Testing 13 moments of four fermion modes

The c are fermion operators, and n = c†c. Does any state have these means?
  (a) ⟨n₂⟩ = 0.16, ⟨n₃⟩ = 0.36, ⟨n₄⟩ = 0.8, ⟨n₁n₂⟩ = 0, ⟨n₂n₃⟩ = 0.06, ⟨n₃n₄⟩ = 0.16, ⟨c†₂c₃⟩ = 0, ⟨c†₂c₄⟩ = 0.16, ⟨c†₃c₄⟩ = 0.16, ⟨n₂c†₁c₃⟩ = 0, ⟨n₃c†₁c₂⟩ = −0.08, ⟨n₃c†₂c₄⟩ = 0.06, ⟨c†₁c†₄c₃c₂⟩ = −0.32
  (b) ⟨n₂⟩ = 0.3, ⟨n₃⟩ = 0.7, ⟨n₄⟩ = 0.7, ⟨n₁n₂⟩ = 0.05, ⟨n₂n₃⟩ = 0.2, ⟨n₃n₄⟩ = 0.45, ⟨c†₂c₃⟩ = −0.1, ⟨c†₂c₄⟩ = 0.2, ⟨c†₃c₄⟩ = 0, ⟨n₂c†₁c₃⟩ = −0.1, ⟨n₃c†₁c₂⟩ = 0.1, ⟨n₃c†₂c₄⟩ = 0.3, ⟨c†₁c†₄c₃c₂⟩ = 0.2
  (c) ⟨n₂⟩ = 0.9, ⟨n₃⟩ = 0.1, ⟨n₄⟩ = 0.9, ⟨n₁n₂⟩ = 0.05, ⟨n₂n₃⟩ = 0.05, ⟨n₃n₄⟩ = 0.05, ⟨c†₂c₃⟩ = 0.2, ⟨c†₂c₄⟩ = 0, ⟨c†₃c₄⟩ = 0.2, ⟨n₂c†₁c₃⟩ = 0.05, ⟨n₃c†₁c₂⟩ = 0, ⟨n₃c†₂c₄⟩ = −0.05, ⟨c†₁c†₄c₃c₂⟩ = −0.05
  (d) ⟨n₂⟩ = 0.15, ⟨n₃⟩ = 0.85, ⟨n₄⟩ = 0.9, ⟨n₁n₂⟩ = 0.05, ⟨n₂n₃⟩ = 0.05, ⟨n₃n₄⟩ = 0.8, ⟨c†₂c₃⟩ = 0.2, ⟨c†₂c₄⟩ = −0.15, ⟨c†₃c₄⟩ = 0.05, ⟨n₂c†₁c₃⟩ = −0.05, ⟨n₃c†₁c₂⟩ = 0, ⟨n₃c†₂c₄⟩ = −0.2, ⟨c†₁c†₄c₃c₂⟩ = 0.05

(a) For A = x₁·c†₁c₂ + x₂·c†₃c₂ + x₃·n₃ + x₄·c†₃c₄ with real x, every state has ⟨A†A⟩ = xᵀMx ≥ 0 (the G condition). Here Mᵢⱼ is the real part of ⟨Oᵢ†Oⱼ⟩, for the operators O in A. The given means are real, so the adjoint of each operator has the same mean:
  M₁₁ = ⟨n₂⟩ − ⟨n₁n₂⟩; M₁₂ = −⟨n₂c†₁c₃⟩; M₁₃ = ⟨n₃c†₁c₂⟩; M₁₄ = ⟨c†₁c†₄c₃c₂⟩
  M₂₂ = ⟨n₂⟩ − ⟨n₂n₃⟩; M₂₃ = ⟨c†₂c₃⟩; M₂₄ = ⟨c†₂c₄⟩ − ⟨n₃c†₂c₄⟩
  M₃₃ = ⟨n₃⟩; M₃₄ = ⟨c†₃c₄⟩
  M₄₄ = ⟨n₄⟩ − ⟨n₃n₄⟩
With the given numbers, M = [[0.16, 0, −0.08, −0.32], [0, 0.1, 0, 0.1], [−0.08, 0, 0.36, 0.16], [−0.32, 0.1, 0.16, 0.64]]. No principal 2 × 2 minor is negative. Completing squares,
  50xᵀMx = 5(x₂ + x₄)² + 2(2x₁ − x₃ − 4x₄)² + 16x₃² − 5x₄².

The squared forms are independent, so a negative coefficient makes xᵀMx negative for some x, and no state has these means. For example, A = 2c†₁c₂ − c†₃c₂ + c†₃c₄ demands 5⟨n₂⟩ + ⟨n₄⟩ − 2⟨c†₂c₄⟩ − 4⟨n₁n₂⟩ − ⟨n₂n₃⟩ − ⟨n₃n₄⟩ + 4⟨n₂c†₁c₃⟩ + 2⟨n₃c†₂c₄⟩ + 4⟨c†₁c†₄c₃c₂⟩ ≥ 0, but 5·0.16 + 0.8 − 2·0.16 − 0.06 − 0.16 + 2·0.06 + 4·(−0.32) = −0.1.

(b) With the given numbers, M = [[0.25, 0.1, 0.1, 0.2], [0.1, 0.1, −0.1, −0.1], [0.1, −0.1, 0.7, 0], [0.2, −0.1, 0, 0.25]]. Completing squares,
  20xᵀMx = (1/5)(4x₁ − 2x₂ + 5x₄)² + (2/15)(9x₁ + 3x₂ − 5x₃)² + (2/3)(3x₁ + 4x₃)² − 15x₁².

No state has these means: A = c†₁c₂ − c†₃c₂ − c†₃c₄ demands 2⟨n₂⟩ + ⟨n₄⟩ + 2⟨c†₂c₄⟩ − ⟨n₁n₂⟩ − ⟨n₂n₃⟩ − ⟨n₃n₄⟩ + 2⟨n₂c†₁c₃⟩ − 2⟨n₃c†₂c₄⟩ − 2⟨c†₁c†₄c₃c₂⟩ ≥ 0, but 2·0.3 + 0.7 + 2·0.2 − 0.05 − 0.2 − 0.45 + 2·(−0.1) − 2·0.3 − 2·0.2 = −0.2.

(c) With the given numbers, M = [[0.85, −0.05, 0, −0.05], [−0.05, 0.85, 0.2, 0.05], [0, 0.2, 0.1, 0.2], [−0.05, 0.05, 0.2, 0.85]]. Completing squares,
  20xᵀMx = 2(2x₂ + x₃ + 2x₄)² + (1/9)(−x₁ + 9x₂ − 7x₄)² + (8/9)(−x₁ + 2x₄)² + 16x₁².

No square has a negative coefficient, which proves nothing by itself. But the means are those of −|1100⟩ − |1001⟩ + |0110⟩ + 4|0101⟩ + |0011⟩ (created in the order of the modes), of squared norm 20.

(d) With the given numbers, M = [[0.1, 0.05, 0, 0.05], [0.05, 0.1, 0.2, 0.05], [0, 0.2, 0.85, 0.05], [0.05, 0.05, 0.05, 0.1]]. Completing squares,
  20xᵀMx = (1/2)(2x₁ + x₂ + x₄)² + (1/6)(3x₂ + 8x₃ + x₄)² + (1/12)(−x₃ + 4x₄)² + (25/4)x₃².

The means pass, and are those of |1100⟩ + |1001⟩ + |0110⟩ + |0101⟩ + 4|0011⟩, of squared norm 20.